Weighted cluster bounds for the mass-imbalanced Hubbard model on the dimerized chain at n = 3/8

Spin-½ electrons move on an infinite one-dimensional lattice with sites A and B in each cell. Each cell's bonds, with the far end's cell offset in brackets, are of two types:
  α (strong): A–B, with t↑ = 1, t↓ = 0.4
  β (weak): B–A(1), with t↑ = 0.8, t↓ = 0.32
Each site has two bonds.

  H = Σ_bonds [−t↑ T↑_ij − t↓ T↓_ij] + Σ_sites U d_i,

with T↑_ij = c†_i↑ c_j↑ + h.c., T↓_ij = c†_i↓ c_j↓ + h.c., n_i = n_i↑ + n_i↓ and d_i = n_i↑ n_i↓. Here U = 10. There are n = 3/8 electrons per site, or 3/4 per cell, with any magnetization, and e is the ground-state energy per site. How well do clusters of 2 to 8 sites bound e from below?

Bounds are rounded outwards (lower ones down, upper ones up), and levels are rounded down unless marked “about”. Unless stated otherwise, gaps and percentages come from the printed numbers.

Single bonds. Sharing each site's terms equally among its bonds writes H − μ Σ n_i, with μ = −1.6, as a sum of two-site operators h.
  α, 1 per cell: h = −T↑_12 − 0.4 T↓_12 + 5(d_1 + d_2) + 0.8(n_1 + n_2). With N = 0 to 4 electrons the lowest levels are 0, −0.2, 4.1 − 0.1√821 ≥ 1.2346, 6.4 and 13.2.
  β, 1 per cell: h = −0.8 T↑_12 − 0.32 T↓_12 + 5(d_1 + d_2) + 0.8(n_1 + n_2). The levels are 0, 0, 1.3605, 6.6 and 13.2.
A cell has ⟨Σ n_i⟩ = 0.75, so e ≥ [−0.2 + 0 − 1.6 × 0.75]/2 = −0.7000.

Upper bounds come from trial states. Uncorrelated sites, filled at random so as to minimize just the on-site terms, have energy 0. A Hartree–Fock state (local spins up to 0.19, a net spin of 0.19 per site) gives e ≤ −0.5317. A matrix-product state of bond dimension 16 gives e ≤ −0.5317, with Sᶻ = 3/8 per cell. A gap is the distance from a lower bound to −0.5317, relative to the energy 0.5317 gained over the uncorrelated sites.

Anderson's clusters. Averaging a ground state over the lattice's symmetries keeps its energy and gives equivalent terms equal means. All sites are equivalent. So if a cluster operator h has the same total coefficient, for each type of term, as one cell of H − μ Σ n_i, then 2e − 0.75μ = ⟨h⟩, which is at least the lowest level λ of h over all sectors of particle number and Sᶻ. Each bound has its own best μ, and a cluster's means refer to a mixture of the lowest states of h with the right density. The table gives the lower bound on e when each total is shared equally, and when the shares are optimized. Sites are named by position, so B1 is site B of cell 1.
row | sites | bonds | largest sector | equal weights | optimized | gap | seconds
(a) | A0 B0 A1 | 1α 1β | 9 | −0.6404 | −0.6174 | 16% | <0.1
(b) | A0 B0 A1 B1 | 2α 1β | 36 | −0.5803 | −0.5645 | 6.2% | <0.1
(c) | A0 B0 A1 B1 A2 | 2α 2β | 100 | −0.5911 | −0.5618 | 5.7% | 0.1
(d) | A0 B0 A1 B1 A2 B2 | 3α 2β | 400 | −0.5706 | −0.5500 | 3.4% | 0.4
(e) | A0 B0 A1 B1 A2 B2 A3 | 3α 3β | 1225 | −0.5652 | −0.5453 | 2.6% | 3
(f) | A0 B0 A1 B1 A2 B2 A3 B3 | 4α 3β | 4900 | −0.5681 | −0.5453 | 2.6% | 16
With equal weights (c) and (f) each lose to some smaller cluster. Optimized, (b) with 4 sites beats every equal-weight row.

Number the sites as listed, from 1. Row (a) has bonds α 12, β 23. Its optimized weights, at μ = −0.36, round to
  h = −0.4 T↓_12 − 0.32 T↓_23 − T↑_12 − 0.8 T↑_23 + 6.66 d_1 + 6.67 d_2 + 6.67 d_3 + 0.12 n_1 + 0.68 n_2 − 0.08 n_3.
With 0, 1, 2, … electrons the lowest levels are about 0.00, −0.965, −0.963, 0.34, 6.42, 13.09, 21.44. The proved minimum gives e ≥ [−0.9650 − 0.36 × 0.75]/2 = −0.6175. A separate certificate, not shown, has less rounded coefficients, and its own minimum over all particle numbers gives −0.6174.

Row (b) has bonds α 12 34, β 23. Its optimized weights, at μ = −0.75, round to
  h = −0.4(T↓_12 + T↓_34)/2 − 0.32 T↓_23 − (T↑_12 + T↑_34)/2 − 0.8 T↑_23 + 10(d_1 + d_4)/2 + 10(d_2 + d_3)/2 + 0.36(n_1 + n_4)/2 + 1.14(n_2 + n_3)/2.
The levels are about 0.00, −0.565, −0.568, −0.05, 1.17, 5.93, 10.93, 16.45, 23.00. The proved minimum gives e ≥ [−0.5676 − 0.75 × 0.75]/2 ≥ −0.5651. A separate certificate with less rounded coefficients gives −0.5645.

Row (c) has bonds α 12 34, β 23 45. Its optimized weights, at μ = −0.91, round to
  h = −0.2 T↓_12 − 0.2 T↓_34 − 0.16 T↓_23 − 0.16 T↓_45 − 0.37 T↑_12 − 0.63 T↑_34 − 0.62 T↑_23 − 0.18 T↑_45 + 4 d_1 + 4 d_2 + 4 d_3 + 4 d_4 + 4 d_5 + 0.21 n_1 + 0.48 n_2 + 0.61 n_3 + 0.41 n_4 + 0.11 n_5.
The levels are about 0.00, −0.438, −0.441, −0.27, 0.34, 1.50, 5.35, 9.38, 13.55, 18.19, 23.64. The proved minimum gives e ≥ [−0.4415 − 0.91 × 0.75]/2 = −0.5620. A separate certificate with less rounded coefficients gives −0.5618.

Row (d) has bonds α 12 34 56, β 23 45. In its certificate, at μ = −0.63, h is the sum over rows of the coefficient times the average of the operators.
operators | equal share | mean at equal shares (uncertified) | optimized coefficient, rounded
T↑_ij on α bonds, total −1:
  T↑_12, T↑_56 | 2/3 | 0.65 | −0.42
  T↑_34 | 1/3 | 0.48 | −0.58
T↓_ij on α bonds, total −0.4:
  T↓_12, T↓_56 | 2/3 | 0.00 | −0.27
  T↓_34 | 1/3 | 0.00 | −0.13
d_i, total 20:
  d_1, d_6 | 1/3 | 0.00 | 6.66
  d_2, d_5 | 1/3 | 0.00 | 6.67
  d_3, d_4 | 1/3 | 0.00 | 6.67
n_i, total 1.26:
  n_1, n_6 | 1/3 | 0.27 | 0.09
  n_2, n_5 | 1/3 | 0.47 | 0.42
  n_3, n_4 | 1/3 | 0.38 | 0.75
The terms that leave no choice add −0.8(T↑_23 + T↑_45)/2 − 0.32(T↓_23 + T↓_45)/2.
The levels are about 0.00, −0.47, −0.628, −0.627, −0.40, 0.07, 0.96, 4.08, 7.30, 10.63, 14.19, 18.05, 22.52. The proved minimum gives e ≥ [−0.6276 − 0.63 × 0.75]/2 ≥ −0.5501. A separate certificate with less rounded coefficients gives −0.5500. Equal weights let ⟨n_2⟩ exceed ⟨n_1⟩ by 0.20, and the optimum brings both to about 0.38.

Reweighting (d) gains 0.0206, or 53% of its gap at equal weights. By the unrounded bounds of separate runs, reweighting only n_i gives 55% of that gain, only T↑_ij gives 25%, only d_i gives under 1% and only T↓_ij gives under 1%. Reweighting all but n_i gives 25%, all but T↑_ij gives 55%, all but d_i gives over 99% and all but T↓_ij gives over 99%.

The gap 0.0183 of (d) splits among the terms of H by the difference of their uncertified means:
term | coefficient per site | mean in the bound | in the best trial state | part of the gap
T↑_ij on β bonds | −0.4 | 0.5827 | 0.5373 | 0.0182
Four smaller terms, not listed, make up 0.0001.

Result: −0.5453 ≤ e ≤ −0.5317, a gap of 2.6%. The lower bound comes from row (e), by a separate certificate that is not shown.